Moment hierarchy for the spin-1/2 Heisenberg model on a six-coordinated tetragonal net, J = (1, −1)

Spins 1/2 sit on an infinite six-coordinated tetragonal net. Its 3D cell has four sites (A1 to A4), and A2(0,0,1) is A2 shifted by (0,0,1) cells. Each cell's twelve bonds form two symmetry classes:
class 1, J₁ = 1: A1–A2, A1–A2(0,0,1), A1–A4, A1–A4(1,1,0), A2–A3, A2–A3(0,1,0), A3–A4, A3–A4(1,0,−1) (making a connected net)
class 2, J₂ = −1: A1–A3(0,1,0), A1–A3(1,1,0), A2–A4(0,0,−1), A2–A4(1,0,−1) (making chains)
H = Σ J Sᵢ·Sⱼ counts each bond once, with ħ = 1. Bound the ground-state energy per site, e.

Bounds and proved ranges are rounded outwards (lower ends down, upper ends up), and a tiny safety margin can shift even round values. Gaps and percentages come from the printed numbers.

Let c₁, c₂ be the means of ⟨S·S⟩ over each class. Then e = 2c₁ − c₂. Adding angular momenta shows −c₂ ≥ −1/4 on a bond and 4c₁ ≥ −3/2 on a four-arm star (A1, A2, A4, A2(0,0,1), A4(1,1,0)). Multiplying by 1 and 0.5 and summing gives e ≥ −1.0000.

Any state bounds e from above. These repeat a unit along the given cell vectors, perhaps with commuting or disjoint gates on top, so that interval arithmetic can evaluate them on the infinite lattice.
optimized unit | repeated by | e ≤
four unentangled spins | (1,0,0) (0,1,0) (0,0,1) | −0.75 + 10⁻⁶
four spins with 12 commuting gates exp(−iθSᶻSᶻ), one a bond, in local axes | (1,0,0) (0,1,0) (0,0,1) | −0.8516
one 16-site cluster | (2,1,0) (1,0,−2) (0,1,0) | −0.8164
one 16-site cluster joined by four 4-site gates | (2,0,−2) (1,1,1) (0,1,0) | −0.8533

The matrix ⟨P†Q⟩ over any list of operators is positive semidefinite in every state. A ground state averaged over symmetries keeps its energy, so entries can be equated under translations and 8 point operations, and many vanish or coincide by spin symmetries and time reversal. Optimizing over the remaining entries, or moments, is a semidefinite program, whose dual certificate is verified in interval arithmetic. The list is centred on A1, with 1 included, and reach is the sum of an operator's sites' distances from the centre, in bonds. For example, with A1, A2, A3(0,1,0) as sites 0 to 2, the matrix's real part, summed over components, includes
P \ Q | S₀ | S₁ | S₂ | iS₀×S₁ | iS₀×S₂
S₀ | 3/4 | c₁ | c₂ | −c₁ | −c₂
S₁ | c₁ | 3/4 | c₁ | c₁ | 0
S₂ | c₂ | c₁ | 3/4 | 0 | c₂
iS₀×S₁ | −c₁ | c₁ | 0 | 3/8 − (1/2)c₁ | (1/2)c₁
iS₀×S₂ | −c₂ | 0 | c₂ | (1/2)c₁ | 3/8 − (1/2)c₂

rung | operators added (how many) | moments | e ≥ | relative gap to −0.8533 | uncertified c₁, c₂ | seconds
1 | Sᵢ to reach 1 (7) | 9 | −2.2501 | 164% | −0.75, 0.75 | <0.1
2 | Sᵢ to reach 2 (29) | 50 | −2.2501 | 164% | −0.75, 0.75 | <0.1
3 | Sᵢ·Sⱼ on bonds to reach 3 (33) | 175 | −1.1173 | 31% | −0.43, 0.25 | <0.1
4 | Sᵢ×Sⱼ on bonds to reach 3 (33) | 424 | −0.9253 | 8.4% | −0.35, 0.23 | 0.1
5 | rank-2 SᵢSⱼ on bonds to reach 3 (33) | 424 | −0.9253 | 8.4% | −0.35, 0.23 | 0.1
6 | products of spins two steps apart to reach 2 (102) | 1295 | −0.9071 | 6.3% | −0.34, 0.22 | 1
7 | three-spin products to reach 3 (156) | 1295 | −0.9003 | 5.5% | −0.34, 0.22 | 3
8 | Sᵢ to reach 3 (79); Sᵢ·Sⱼ on bonds to reach 4 (52); Sᵢ×Sⱼ on bonds to reach 4 (52); rank-2 SᵢSⱼ on bonds to reach 4 (52) | 3574 | −0.8885 | 4.1% | −0.33, 0.22 | 18
Rank 2 is the symmetric traceless part of the tensor product, and pairs two steps apart get all three products. Three-spin products live on connected triples, as Sᵢ(Sⱼ·Sₖ) and Sᵢ·(Sⱼ×Sₖ). The levels of a four-arm star require 4c₁ ≥ −1.5, but rungs 1, 2 and 3 have −3.00, −3.00 and −1.72. Rung 4 has −1.40.

Starting from rung 7's −0.9003, each group of operators is either dropped or extended by one shell, and the extensions' gains were used to choose rung 8:
operators | e ≥ if dropped | next reach (how many) | moments | e ≥ if extended
Sᵢ | −0.9025 | 3 (79) | 2773 | −0.8893
Sᵢ·Sⱼ on bonds | −0.9003 | 4 (52) | 1562 | −0.9001
Sᵢ×Sⱼ on bonds | −0.9030 | 4 (52) | 1829 | −0.8993
rank-2 SᵢSⱼ on bonds | −0.9003 | 4 (52) | 2096 | −0.9003
products of spins two steps apart | −0.9046 | 3 (216) | 3146 | −0.8980
three-spin products | −0.9071 | not run | – | –
Dropping three-spin products costs most, 0.0068 or 14% of that rung's gap. Of the extensions that were run, that of Sᵢ gains most, 0.011 or 23% of that rung's gap. Adding Sᵢ·Sⱼ on bonds gained 1.1328 at first, but none of that is lost by dropping them now.

Rung 8 raises the −1.0000 worked out above to −0.8885, with a separate certificate that isn't printed. So −0.8885 ≤ e ≤ −0.8533, which is 0.1033 to 0.1385 below the unentangled state's −0.75. Quantum Monte Carlo on 1152 sites at temperature 1/40 gives an uncertified −0.8657 ± 0.0002, 65% of the way from the lower bound to the upper. Minimizing and maximizing a mean under rung 7 and e ≤ −0.8533 bounds it too.
symmetry-averaged mean | rung 8, uncertified | best trial state | proved range
c₁ | −0.334 | −0.317 | −0.346 to −0.302
c₂ | 0.221 | 0.219 | 0.165 to 0.248
S·S on A1–A3 (2 steps) | 0.229 | not run | ≥ 0.153
S·S on A1–A2(1,0,0) (2 steps) | −0.220 | not run | −0.303 to −0.104
S·S on A1–A1(0,1,0) (3 steps) | 0.216 | not run | ≥ 0.059
S·S on A1–A3(1,0,0) (3 steps) | 0.214 | not run | ≥ 0.017
S·S on A1–A4(0,−1,0) (4 steps) | −0.229 | not run | not run

At other values of J₂, rung 7 and a state with commuting gates, its repeating unit and angles chosen afresh for each row, give these bounds, beside the rung's uncertified means:
J₂ | e ≥ | e ≤ | relative gap | c₁ | c₂ | S·S on A1–A3
−1.75 | −1.0703 | −1.0213 | 4.8% | −0.33 | 0.23 | 0.24
−1.5 | −1.0128 | −0.9640 | 5.1% | −0.34 | 0.23 | 0.24
−1.25 | −0.9561 | −0.9074 | 5.4% | −0.34 | 0.23 | 0.23
−0.75 | −0.8455 | −0.7967 | 6.1% | −0.34 | 0.22 | 0.23
−0.5 | −0.7921 | −0.7429 | 6.6% | −0.34 | 0.21 | 0.23
0 | −0.6914 | −0.6394 | 8.1% | −0.35 | 0.19 | 0.21